# A lower bound from separate bonds, with squares for the couplings between them: one C–C σ bond and one C–H σ bond of thymine with its H10–C1–C2–C3 dihedral at 60°

Thymine (C₅H₆N₂O₂, SMILES Cc1c[nH]c(=O)[nH]c1=O, with its heavy atoms numbered from the left), turned about its C1–C2 bond so that the dihedral H10–C1–C2–C3 is 60° (from 121°). Bond lengths in Å: C1–C2 1.49; C1–H10 1.09. We keep 4 electrons in 4 atom-centred combinations of RHF/6-31G orbitals, and freeze the other 62. They are 1 = sp(C1→C2), 2 = sp(C2→C1), 3 = sp(C1→H10), 4 = s(H10). Only the Coulomb integrals (pp|qq) and the larger exchange integrals (pq|pq) are kept, and the mean field of the others is included in h.

H = Σ h_pq E_pq + ½ Σ (pq|rs) (E_pq E_rs − δ_qr E_ps), where E_pq = a†_p↑ a_q↑ + a†_p↓ a_q↓. It is defined by these rounded integrals, in units of 5 millihartree, with h_pq = h_qp and (pq|rs) = (qp|rs) = (rs|pq). Any others are zero.
h11 = −388, h22 = −332, h33 = −388, h44 = −298, h12 = −91, h13 = −10, h14 = −11, h23 = −11, h24 = −12, h34 = −81
(11|11) = 157, (11|22) = 100, (11|33) = 129, (11|44) = 75, (22|22) = 166, (22|33) = 76, (22|44) = 53, (33|33) = 156, (33|44) = 97, (44|44) = 163
(13|13) = 14

Proved bounds are rounded outwards, the gaps between them come from the printed numbers, and a number after “at most” is rounded up. Means, estimates and other approximate numbers below are rounded one at a time, so a list of them can miss its exact total in the last digit, and one that shows as zero may just be small. The bounds and gains that are used to compare choices come from unrounded coefficients, so a proof with rounded ones can differ from them. Choices that are combined are tuned again together, so their gains do not simply add.

The aim is to bound the lowest energy E of 4 electrons from below, while solving nothing larger than two orbitals. Write E12 for E_pq with p = 1 and q = 2, n1 = E11, T12 = E12 + E21, d1 = n1 (n1 − 1)/2 for double occupation, and |X|² = X†X.

An exchange integral K = (pq|pq) contributes −½ K n_p n_q − 2K S_p·S_q + K P_pq to H, where S_p is the spin in orbital p and P_pq = (E_pq² + E_qp²)/2 moves a pair. Between fragments, count its first term as part of the Coulomb repulsion.

## Choosing the fragments

Keep together pairs of orbitals that form bonds in the Hartree–Fock state, and give each fragment the number of electrons that it has there, rounded:
A: orbitals 1 and 2, joined by h12 = −91, with two electrons
B: orbitals 3 and 4, joined by h34 = −81, with two electrons
Solving each bond in the mean field of the rest gives occupations near m = (1, 1, 1.1, 0.9). The potential that these put on each orbital from the other fragments is (201.7, 131.3, 198, 128). Measure each fragment's excess of electrons Q, and each bond's dipole D, from them:
QA = n1 + n2 − 2, QB = n3 + n4 − 2
DA = (n1 − n2)/2, DB = (n3 − n4)/2 − 0.1

Then, with the mean field's double counting as the constant,
H = −333 + HA + HB + W − 10 T13 − 11 T14 − 11 T23 − 12 T24 − 28 S1·S3 + 14 P13
HA = −186.3 n1 − 200.7 n2 + 157 d1 + 166 d2 + 100 n1 n2 − 91 T12
HB = −190 n3 − 170 n4 + 156 d3 + 163 d4 + 97 n3 n4 − 81 T34
W = 81.5 QA QB + 35 QA DB + 34 QB DA + 24 DA DB

## A trial state

Each bond's lowest singlet comes from a 3 × 3 matrix. With the electrons created in the order of their orbitals, up before down, the fragments' states are close to
φA = 40|20⟩ + 50|↑↓⟩ − 50|↓↑⟩ + 44|02⟩, with ⟨HA⟩ ≈ −441.01 and ⟨DA²⟩ ≈ 0.41
φB = 47|20⟩ + 50|↑↓⟩ − 50|↓↑⟩ + 37|02⟩, with ⟨HB⟩ ≈ −397.87 and ⟨DB²⟩ ≈ 0.41
From the unrounded means, their product Φ has an energy of about −1171.88. Mixing in a little of what the couplings do to it, in amounts that are tuned numerically with the whole of H, gives
ψ = (1 − 0.06 DA DB + 0.02 E14 + 0.02 E23 + 0.02 E32 + 0.02 E41 + 0.02 E42) Φ
and summing exactly over its determinants shows that E ≤ −1172.18.

## A first bound

Each T lies between −2 and 2, so the hops between fragments contribute at least −88. Each P_pq − 2 S_p·S_q is at least −1, as its two parts act on different occupations, so the exchange contributes at least −14. W has only cross terms, and since 2xy ≥ −x² − y², it becomes a sum of squares once enough of each Q² and D² is added. What is added is subtracted from that fragment's Hamiltonian. The amounts are tuned numerically. A Q² costs nothing so long as the fragment still prefers its own number of electrons, but a D² costs its mean value, so the tuning keeps those small.

Completing squares exactly, with the last Q eliminated, confirms that
W + 102.6 QA² + 96.5 QB² + 16.9 DA² + 17.4 DB² ≥ 0.
Subtract from each fragment's Hamiltonian all the terms that were added for it to complete squares, and also μQ, with μ = −8, which changes nothing as the Q add up to zero. Its lowest levels with each number of electrons, rounded down, are then these.

| fragment | 0 | 1 | 2 | 3 | 4 |
| --- | --- | --- | --- | --- | --- |
| A | −426.40 | −399.61 | −448.28 | −408.87 | −445.40 |
| B | −402.18 | −370.45 | −405.12 | −361.38 | −383.18 |

Adding the lowest of each gives E ≥ −333 − 88 − 14 − 448.28 − 405.12 = −1288.4.

The lower bound is at most 116.22 below the upper bound. Evaluating each nonnegative part in ψ shows where that slack lies.

| part | slack |
| --- | --- |
| the bound on the hops | 87.87 |
| the bound on the exchange | 14.00 |
| the quadratic form | 13.65 |
| fragment A, above its lowest level | 0.40 |
| fragment B, above its lowest level | 0.29 |
| rounding of the total and of the rows above | 0.01 |

## What to improve

The couplings lower the energy from Φ to ψ by only about 0.30, as they act at second order, while this bound pays for them at first order. The cure is to use squares whose large part gives zero on Φ.

For the hops, it may help to use each bond's bonding and antibonding orbitals, which are nearly full and nearly empty unless the bond is stretched. Name them after the bond, with a star for antibonding. Before normalizing, simple ones are
A = (1, 1) and A* = (1, −1) on orbitals 1 and 2, with ⟨nA*⟩ ≈ 0.02 in φA
B = (1, 1) and B* = (1, −1) on orbitals 3 and 4, with ⟨nB*⟩ ≈ 0.02 in φB
Between the normalized orbitals, the hops are
−22 T(A, B) + T(A, B*) + T(A*, B)

With the best coefficients, better squares would gain this much (computed, not proved).

| better squares for | gain |
| --- | --- |
| the hops as they stand | 44.18 |
| the hops in terms of bonding and antibonding orbitals | 86.56 |
| the exchange | 11.28 |
| the dipoles | 13.70 |

Combined with the exchange and the dipoles, the two ways of treating the hops would gain about 77.29 and 113.14 in all, when tuned together. Treat the hops in terms of bonding and antibonding orbitals, the exchange and the dipoles.

Besides rounding, two things can make a proof fall short: its tuning leaves safety margins, and it doesn't split a coupling between two fragments if either unrounded part would be under a fifth of it.

## Squares for the hops that Pauli's principle blocks

A hop τ T between two nearly full orbitals p and q can hardly act. Summing over spin, |α a_p† − τ a_q†|²/α = τ T_pq + α (2 − n_p) + (τ²/α)(2 − n_q), in which both new terms nearly vanish on Φ. Between two nearly empty orbitals, use |α a_p + τ a_q|²/α in the same way. With α tuned, and rounding up,
−22 T(A, B) + 23.7(2 − nA) + 20.43(2 − nB) ≥ 0

## Squares for the charge transfer

Let [Q > 0] and [Q < 0] project on too many and too few electrons in the fragment of orbital p. Removing an electron from p either starts from Q > 0 or ends at Q < 0, so, summing over spin,
|α a_p [Q > 0] + τ a_q|²/α + |α′ a_p† [Q < 0] − τ a_q†|²/α′ = τ T_pq + α n_p [Q > 0] + (τ²/α) n_q + α′ (2 − n_p) [Q < 0] + (τ²/α′)(2 − n_q).
The terms with α and α′ act only on ionized fragments, whose levels have room to come down. A hop's coefficient can be split into a part τ for each of its ends, to use the room in both fragments. With tuned values, and rounding up,
T(A, B*) + 30 nB* [QB > 0] + 0.04 nA + 3.9(2 − nB*) [QB < 0] + 0.26(2 − nA) ≥ 0
T(A*, B) + 3.8 nB [QB > 0] + 0.27 nA* + 27(2 − nB) [QB < 0] + 0.04(2 − nA*) ≥ 0

## Squares for the exchange

The spin S_p of one orbital in a bond turns the bond's singlet into its triplet. So does the anti-Hermitian spin current S_pq − S_qp, where S_pq = ½ a_p† σ a_q with σ the Pauli matrices. A combination Y of the two annihilates the singlet if, apart from its sign, the current's coefficient is the covalent amplitude divided by the sum of the ionic ones. Rounding that gives
Y1 = S1 − 0.6(S12 − S21)
Y3 = S3 − 0.6(S34 − S43)

For a spin S_r in another fragment, summing over components, |α Y_p + ½ τ S_r|²/α = τ S_p·S_r + α |Y_p|² + (τ²/4α) S_r², and α can grow until an excited level of p's fragment comes down to its ground state. With tuned values, and rounding up,
−20 S1·S3 + 112|Y1|² + 0.9 S3² ≥ 0
−8 S1·S3 + 45|Y3|² + 0.36 S1² ≥ 0

Removing a pair from orbital p, with b_p = a_p↓ a_p↑, either starts from Q > 0 in its fragment or ends at Q < −1. With brackets for the projectors on these, and e_p = 1 − n_p + d_p for an empty orbital, the squares |α b_p [Q > 0] + τ b_q|²/α + |α′ b_p† [Q < −1] + τ b_q†|²/α′ give, after rounding up,
8 P13 + 92 d1 [QA > 0] + 0.7 d3 + 92 e1 [QA < −1] + 0.7 e3 ≥ 0
6 P13 + 59 d3 [QB > 0] + 0.62 d1 + 78 e3 [QB < −1] + 0.47 e1 ≥ 0

## Squares for the dispersion

Give half of each product of two dipoles to each of its bonds. The terms of W with a dipole are then Σ D V, where the fields are
VA = 34 QB + 12 DB
VB = 35 QA + 12 DA
D doesn't vanish on a bond's state φ, but the anti-Hermitian current E_pq − E_qp excites φ in nearly the same way. So R = D + y (E_pq − E_qp) nearly annihilates it, when y minimizes the length of Rφ:
RA = DA − 0.42(E12 − E21), with ⟨|RA|²⟩ ≈ 0.002 in φA
RB = DB − 0.42(E34 − E43), with ⟨|RB|²⟩ ≈ 0.000 in φB
The current drops out of the cross term of the square w |R + V/2w|² = w |R|² + D V + V²/4w, because it commutes with V. That replaces D V by −V²/4w, a polarization energy, and subtracts w |R|² from the bond's Hamiltonian. So w can grow until that brings one of the bond's other levels down to φ. Tuning all the coefficients together gives w = 50.9 for A and w = 62.5 for B. What is left of W is its terms with two Q, which we call W′.

## The improved bound

Completing squares exactly, with the last Q eliminated, confirms that
W′ − VA²/203.6 − VB²/250 + 70.2 QA² + 48.8 QB² + 0.9 DA² + DB² ≥ 0.
Subtract from each fragment's Hamiltonian all the terms that were added for it to complete squares, and also μQ, with μ = −9, which changes nothing as the Q add up to zero. Its lowest levels with each number of electrons, rounded down, are then these.

| fragment | 0 | 1 | 2 | 3 | 4 |
| --- | --- | --- | --- | --- | --- |
| A | −439.27 | −438.83 | −442.54 | −440.58 | −407.04 |
| B | −395.20 | −396.19 | −399.67 | −396.70 | −318.14 |

Adding the lowest of each gives E ≥ −333 − 442.54 − 399.67 = −1175.21.

The lower bound is at most 3.03 below the upper bound. Evaluating each nonnegative part in ψ shows where that slack lies.

| part | slack |
| --- | --- |
| the squares for T(A, B) | 0.75 |
| the squares for T(A, B*) | 0.05 |
| the squares for T(A*, B) | 0.08 |
| the squares for S1·S3 | 0.57 |
| the squares for P13 | 0.52 |
| the square with RA | 0.18 |
| the square with RB | 0.09 |
| the quadratic form | 0.26 |
| fragment A, above its lowest level | 0.22 |
| fragment B, above its lowest level | 0.30 |
| rounding of the total and of the rows above | 0.01 |

## Result

So −1175.21 ≤ E ≤ −1172.18 is proved for this Hamiltonian. The window is 3.03 wide (about 15 millihartree). Diagonalizing in floating point gives E ≈ −1172.43, which isn't part of the proof.

# The same method for 6 electrons in 5 orbitals of the molecule O=C=NOO

The molecule CHNO₃ (SMILES O=C=NOO, with its heavy atoms numbered from the left). Bond lengths in Å: O4–O5 1.42; O5–H 0.97. We keep 6 electrons in 5 atom-centred combinations of RHF/6-31G* orbitals, and freeze the other 32. They are 1 = sp(O5→H), 2 = s(H), 3 = sp(O4→O5), 4 = sp(O5→O4), 5 = p(O5). Only the Coulomb integrals (pp|qq) and the larger exchange integrals (pq|pq) are kept, and the mean field of the others is included in h. Off-diagonal elements of h that are smaller than 20 millihartree are dropped.

H = Σ h_pq E_pq + ½ Σ (pq|rs) (E_pq E_rs − δ_qr E_ps), where E_pq = a†_p↑ a_q↑ + a†_p↓ a_q↓. It is defined by these rounded integrals, in units of 10 millihartree, with h_pq = h_qp and (pq|rs) = (qp|rs) = (rs|pq). Any others are zero.
h11 = −432, h22 = −254, h33 = −287, h44 = −404, h55 = −377, h12 = −45, h13 = −11, h14 = −13, h23 = −6, h34 = −38
(11|11) = 108, (11|22) = 55, (11|33) = 40, (11|44) = 82, (11|55) = 79, (22|22) = 78, (22|33) = 28, (22|44) = 42, (22|55) = 43, (33|33) = 97, (33|44) = 50, (33|55) = 40, (44|44) = 92, (44|55) = 75, (55|55) = 79
(14|14) = 8, (15|15) = 8, (45|45) = 5

The aim is to bound the lowest energy E of 6 electrons from below, while solving nothing larger than two orbitals.

## Choosing the fragments

Keep together pairs of orbitals that form bonds in the Hartree–Fock state, and give each fragment the number of electrons that it has there, rounded:
A: orbitals 1 and 2, joined by h12 = −45, with two electrons
B: orbitals 3 and 4, joined by h34 = −38, with two electrons
C: orbital 5, with two electrons
Solving each bond in the mean field of the rest gives occupations near m = (1.4, 0.6, 1, 1, 2). The potential that these put on each orbital from the other fragments is (268, 156, 152.8, 279.4, 243.3). Measure each fragment's excess of electrons Q, and each bond's dipole D, from them:
QA = n1 + n2 − 2, QB = n3 + n4 − 2, QC = n5 − 2
DA = (n1 − n2)/2 − 0.4, DB = (n3 − n4)/2

Then, with the mean field's double counting as the constant,
H = −693.8 + HA + HB + HC + W − 11 T13 − 13 T14 − 6 T23 − 16 S1·S4 + 8 P14 − 16 S1·S5 + 8 P15 − 10 S4·S5 + 5 P45
HA = −164 n1 − 98 n2 + 108 d1 + 78 d2 + 55 n1 n2 − 45 T12
HB = −134.2 n3 − 124.6 n4 + 97 d3 + 92 d4 + 50 n3 n4 − 38 T34
HC = −133.7 n5 + 79 d5
W = 47 QA QB + 59 QA QC − 26 QA DB + 56.25 QB QC + 24 QB DA + 32 QC DA − 32.5 QC DB − 24 DA DB

## A trial state

Each bond's lowest singlet comes from a 3 × 3 matrix. With the electrons created in the order of their orbitals, up before down, the fragments' states are close to
φA = 50|20⟩ + 38|↑↓⟩ − 38|↓↑⟩ + 20|02⟩, with ⟨HA⟩ ≈ −289.19 and ⟨DA²⟩ ≈ 0.37
φB = 40|20⟩ + 50|↑↓⟩ − 50|↓↑⟩ + 35|02⟩, with ⟨HB⟩ ≈ −265.92 and ⟨DB²⟩ ≈ 0.36
φC = |2⟩, with ⟨HC⟩ ≈ −188.40
From the unrounded means, their product Φ has an energy of about −1437.26. Mixing in a little of what the couplings do to it, in amounts that are tuned numerically with the whole of H, gives
ψ = (1 + 0.1 DA DB + 0.05 E13 + 0.07 E14 + 0.01 E23 − 0.02 E24 + 0.04 E31 + 0.03 E32 + 0.03 E41 + 0.03 E42) Φ
and summing exactly over its determinants shows that E ≤ −1438.32.

## A first bound

Each T lies between −2 and 2, so the hops between fragments contribute at least −60. Each P_pq − 2 S_p·S_q is at least −1, as its two parts act on different occupations, so the exchange contributes at least −21.

Completing squares exactly, with the last Q eliminated, confirms that
W + 57.6 QA² + 50 QB² + 25.8 QC² + 15.9 DA² + 18.6 DB² ≥ 0.
Subtract from each fragment's Hamiltonian all the terms that were added for it to complete squares, and also μQ, with μ = −28, which changes nothing as the Q add up to zero. Its lowest levels with each number of electrons, rounded down, are then these.

| fragment | 0 | 1 | 2 | 3 | 4 |
| --- | --- | --- | --- | --- | --- |
| A | −288.95 | −275.42 | −295.39 | −272.61 | −294.95 |
| B | −256.00 | −250.36 | −273.18 | −258.42 | −272.60 |
| C | −159.20 | −187.50 | −188.40 | none | none |

Adding the lowest of each gives E ≥ −693.8 − 60 − 21 − 295.39 − 273.18 − 188.4 = −1531.77.

The lower bound is at most 93.45 below the upper bound.

| part | slack |
| --- | --- |
| the bound on the hops | 58.67 |
| the bound on the exchange | 21.01 |
| the quadratic form | 12.35 |
| fragment A, above its lowest level | 0.61 |
| fragment B, above its lowest level | 0.81 |
| fragment C, above its lowest level | 0.00 |

## What to improve

The couplings lower the energy from Φ to ψ by only about 1.06, as they act at second order, while this bound pays for them at first order.

For the hops, it may help to use each bond's bonding and antibonding orbitals, which are nearly full and nearly empty unless the bond is stretched. Before normalizing, simple ones are
A = (4, 3) and A* = (3, −4) on orbitals 1 and 2, with ⟨nA*⟩ ≈ 0.02 in φA
B = (1, 1) and B* = (1, −1) on orbitals 3 and 4, with ⟨nB*⟩ ≈ 0.04 in φB
Between the normalized orbitals, the hops are
−(114/√50) T(A, B) − (10/√50) T(A, B*) − (48/√50) T(A*, B) + (30/√50) T(A*, B*)

With the best coefficients, better squares would gain this much (computed, not proved).

| better squares for | gain |
| --- | --- |
| the hops as they stand | 15.62 |
| the hops in terms of bonding and antibonding orbitals | 53.88 |
| the exchange | 17.47 |
| the dipoles | 11.82 |

Combined with the exchange and the dipoles, the two ways of treating the hops would gain about 35.71 and 81.34 in all, when tuned together. Treat the hops in terms of bonding and antibonding orbitals, the exchange and the dipoles.

## Squares for the hops that Pauli's principle blocks

With α tuned, and rounding up,
−(114/√50) T(A, B) + 18.4(2 − nA) + 14.13(2 − nB) ≥ 0
(30/√50) T(A*, B*) + 4.73 nA* + 3.81 nB* ≥ 0

## Squares for the charge transfer

With tuned values, and rounding up,
−(10/√50) T(A, B*) + 1.43 nA [QA > 0] + 1.4 nB* + 17(2 − nA) [QA < 0] + 0.12(2 − nB*) ≥ 0
−(48/√50) T(A*, B) + 4.96 nB [QB > 0] + 9.3 nA* + 32(2 − nB) [QB < 0] + 1.44(2 − nA*) ≥ 0

## Squares for the exchange

The spin S_p of one orbital in a bond turns the bond's singlet into its triplet. So does the anti-Hermitian spin current S_pq − S_qp, where S_pq = ½ a_p† σ a_q with σ the Pauli matrices. A combination Y of the two annihilates the singlet if, apart from its sign, the current's coefficient is the covalent amplitude divided by the sum of the ionic ones. Rounding that gives
Y1 = S1 − 0.54(S12 − S21)
Y4 = S4 + 0.67(S34 − S43)

The spin of a filled or empty orbital gives zero on Φ as it is, so there Y_p = S_p. With tuned values, and rounding up,
−16 S1·S4 + 13.8|Y1|² + 4.64 S4² ≥ 0
−16 S1·S5 + 12|Y1|² + 5.34 S5² ≥ 0
−10 S4·S5 + 7.05|Y4|² + 3.55 S5² ≥ 0

Removing a pair from orbital p, with b_p = a_p↓ a_p↑, either starts from Q > 0 in its fragment or ends at Q < −1. With brackets for the projectors on these, and e_p = 1 − n_p + d_p for an empty orbital, the squares |α b_p [Q > 0] + τ b_q|²/α + |α′ b_p† [Q < −1] + τ b_q†|²/α′ give
8 P14 + 11.2 d1 [QA > 0] + 5.72 d4 + 56 e1 [QA < −1] + 1.15 e4 ≥ 0
8 P15 + 6.1 e5 [QC < −1] + 10.5 e1 ≥ 0
5 P45 + 8.24 e5 [QC < −1] + 3.04 e4 ≥ 0

## Squares for the dispersion

The terms of W with a dipole are then Σ D V, where the fields are
VA = 24 QB + 32 QC − 12 DB
VB = −26 QA − 32.5 QC − 12 DA
D doesn't vanish on a bond's state φ, but the anti-Hermitian current E_pq − E_qp excites φ in nearly the same way. So R = D + y (E_pq − E_qp) nearly annihilates it, when y minimizes the length of Rφ:
RA = DA − 0.4(E12 − E21), with ⟨|RA|²⟩ ≈ 0.005 in φA
RB = DB − 0.37(E34 − E43), with ⟨|RB|²⟩ ≈ 0.003 in φB
Tuning all the coefficients together gives w = 31.2 for A and w = 43.2 for B.

## The improved bound

Completing squares exactly, with the last Q eliminated, confirms that
W′ − VA²/124.8 − VB²/172.8 + 32 QA² + 26.7 QB² + 38.6 QC² + 3.3 DA² + 4.4 DB² ≥ 0.
Subtract from each fragment's Hamiltonian all the terms that were added for it to complete squares, and also μQ, with μ = −9, which changes nothing as the Q add up to zero. Its lowest levels with each number of electrons, rounded down, are then these.

| fragment | 0 | 1 | 2 | 3 | 4 |
| --- | --- | --- | --- | --- | --- |
| A | −291.70 | −290.92 | −295.40 | −295.01 | −275.64 |
| B | −221.49 | −271.32 | −273.44 | −273.19 | −243.46 |
| C | −186.74 | −187.97 | −188.40 | none | none |

Adding the lowest of each gives E ≥ −693.8 − 295.4 − 273.44 − 188.4 = −1451.04.

The lower bound is at most 12.72 below the upper bound.

| part | slack |
| --- | --- |
| the squares for T(A, B) | 1.07 |
| the squares for T(A, B*) | 0.30 |
| the squares for T(A*, B) | 1.85 |
| the squares for T(A*, B*) | 0.29 |
| the squares for S1·S4 | 2.23 |
| the squares for P14 | 1.19 |
| the squares for S1·S5 | 0.01 |
| the squares for P15 | 0.72 |
| the squares for S4·S5 | 0.01 |
| the squares for P45 | 0.63 |
| the square with RA | 0.37 |
| the square with RB | 0.22 |
| the quadratic form | 2.10 |
| fragment A, above its lowest level | 0.81 |
| fragment B, above its lowest level | 0.93 |
| fragment C, above its lowest level | 0.00 |
| rounding of the total and of the rows above | −0.01 |

## Result

So −1451.04 ≤ E ≤ −1438.32 is proved for this Hamiltonian. The window is 12.72 wide (about 127 millihartree). Diagonalizing in floating point gives E ≈ −1438.59, which isn't part of the proof.